Saturation field of competing exchange on a six-coordinated hexagonal net, J = (1, −2, 1)

Spins 1/2 sit on an infinite six-coordinated hexagonal net. Its 3D cell has six sites (A1 to A6), and A4(0,0,1) is A4 shifted by (0,0,1) cells. Each cell's 18 bonds form three symmetry classes:
class 1, J₁ = 1: A1–A4(0,0,1), A1–A6, A2–A4, A2–A5(0,0,1), A3–A5, A3–A6(0,0,1) (making chains)
class 2, J₂ = −2: A1–A2(0,1,0), A1–A3(1,1,0), A2–A3(1,0,0), A4–A5(1,1,0), A4–A6(1,0,0), A5–A6(0,−1,0) (making triangles)
class 3, J₃ = 1: A1–A2, A1–A3, A2–A3, A4–A5, A4–A6, A5–A6 (making triangles)
H = Σ J Sᵢ·Sⱼ − h Σ Sᶻᵢ counts each bond once, with ħ = 1. Bound h*, the least h at which the fully polarized state is a ground state.

Bounds are rounded outwards (lower ones down, upper ones up), and a tiny safety margin can shift even round values. Gaps and percentages come from the printed bounds.

Let p₁, p₂, p₃ average the singlet projector Π = 1/4 − S·S by class, and n average ν = 1/2 − Sᶻ. A cell's energy exceeds the polarized state's by −6p₁ + 12p₂ − 6p₃ + 6hn. Since 0 ≤ Πᵢⱼ ≤ νᵢ + νⱼ, and the antiferromagnetic couplings sum to 4 at A1, h* ≤ 4.

Give a magnon, or one flipped spin, the amplitudes u = 7, −5, −5, −5, 7, −5 on A1, A2, A3, A4, A5, A6, changing sign with each step along the second axis. A bond's Π is then (Δu)²/2, and by class Σ(Δu)² is 4 × 12² = 576, 4 × 2² = 16 and 4 × 12² = 576. So h* ≥ (576 − 2 × 16 + 576)/(2 × 198) = 280/99 > 2.828.

Each of these optimized states lies below the polarized one for h under its entry, by interval arithmetic.
state | h* ≥
one magnon, with Bloch phases (0°, 180°, 48°) per cell | 2.830
24 unentangled spins, repeated by (2,0,0) (0,2,0) (0,0,1), with n = 0.06 | 2.644
two 12-site clusters, repeated by (1,2,0) (1,0,1) (1,0,−1), with n = 0.08 | 2.648
two 12-site clusters joined by six 4-site gates, repeated by (1,2,0) (1,0,1) (1,0,−1), with n = 0.08 | 2.649
A search for compact bound states of two, three or four magnons found none that beats one magnon.

Spread the coefficients of −6p₁ + 12p₂ − 6p₃ + 6hn over a cluster to make an operator W, perhaps with added terms whose weights cancel over equivalent places. If W ≥ 0, then summing its symmetry copies shows that no state lies below the polarized one, so h* ≤ h. Here are five of 38 clusters tried with tuned weights, each the best trade-off of bound and simplicity in its size range, except IV, picked as a weaker contrast:
I, a square with two of its 14 neighbours: A1, A2, A4, A6, A3(1,1,0), A5(1,1,0)
II, a square with four of its 14 neighbours: A1, A2, A4, A6, A3, A5, A3(1,1,0), A5(1,1,0)
III, a hexagon with six of its 18 neighbours: A1, A3, A2(−1,0,0), A1(−1,0,0), A3(0,1,0), A2(0,1,0), A6, A4(−1,0,0), A5(0,1,0), A6(0,0,1), A4(−1,0,1), A5(0,1,1)
IV, a square with eight of its 14 neighbours: A1, A2, A4, A6, A3, A5, A1(0,0,−1), A4(0,0,1), A3(0,0,−1), A5(0,0,1), A3(1,1,0), A5(1,1,0)
V, a class-1 bond with eight of its ten neighbours and four further sites: A1, A4(0,0,1), A2, A6(0,0,1), A3, A5(0,0,1), A3(1,1,0), A5(1,1,1), A2(0,1,0), A6(1,0,1), A3(1,0,0), A5(0,1,1), A2(1,1,0), A6(1,1,1)
The table has the best h at which a search by Newton's method certified each, to 0.001, with the number of free weights in brackets.
cluster | sites | equal weights | tuned weights | added pair terms | added three-site terms | gap relative to 2.830 | seconds
I | 6 | 4.270 | 3.329 (3) | 3.329 (5) | none free | 18% | 1
II | 8 | 3.865 | 3.146 (7) | 3.146 (19) | 3.146 (45) | 11% | 1
III | 12 | 4.703 | 3.034 (2) | 3.009 (6) | not run | 6.3% | 5
IV | 12 | 4.063 | 3.146 (12) | 3.001 (46) | not run | 6.0% | 23
V | 14 | 4.155 | 3.132 (15) | 2.862 (75) | not run | 1.1% | 38

At h = 3.04, number the sites of III from 1 to 12 and share out these weights evenly:
Π, class 1, total −6: −6 over 1–7, 2–10, 3–8, 4–11, 5–9, 6–12
Π, class 2, total 12: 6.8 over 1–6, 2–3, 4–5; 5.2 over 7–8, 7–9, 8–9, 10–11, 10–12, 11–12
Π, class 3, total −6: −6 over 1–2, 3–4, 5–6
ν, total 18.24: 14.34 over 1, 2, 3, 4, 5, 6; 3.9 over 7, 8, 9, 10, 11, 12
With 1 to 6 flipped spins, W's lowest levels are 0.0020, 0.020, 0.013, 0.081, 0.15, 0.22, and no other sector of flipped spins goes below the least of them. Interval Cholesky factorization proves W ≥ 0.0019 outside the polarized state, where it vanishes, so h* ≤ 3.04. The table's 3.034 comes from a separate certificate at that h, with the weights tuned to seven decimals.

The best upper bound is the table's entry for V with added pair terms, whose certificate isn't printed. So 2.830 ≤ h* ≤ 2.862. Cluster V closes 97% of the distance from 4 to 2.830. No state tried beats the single magnon's 2.830, but the bounds leave room for one.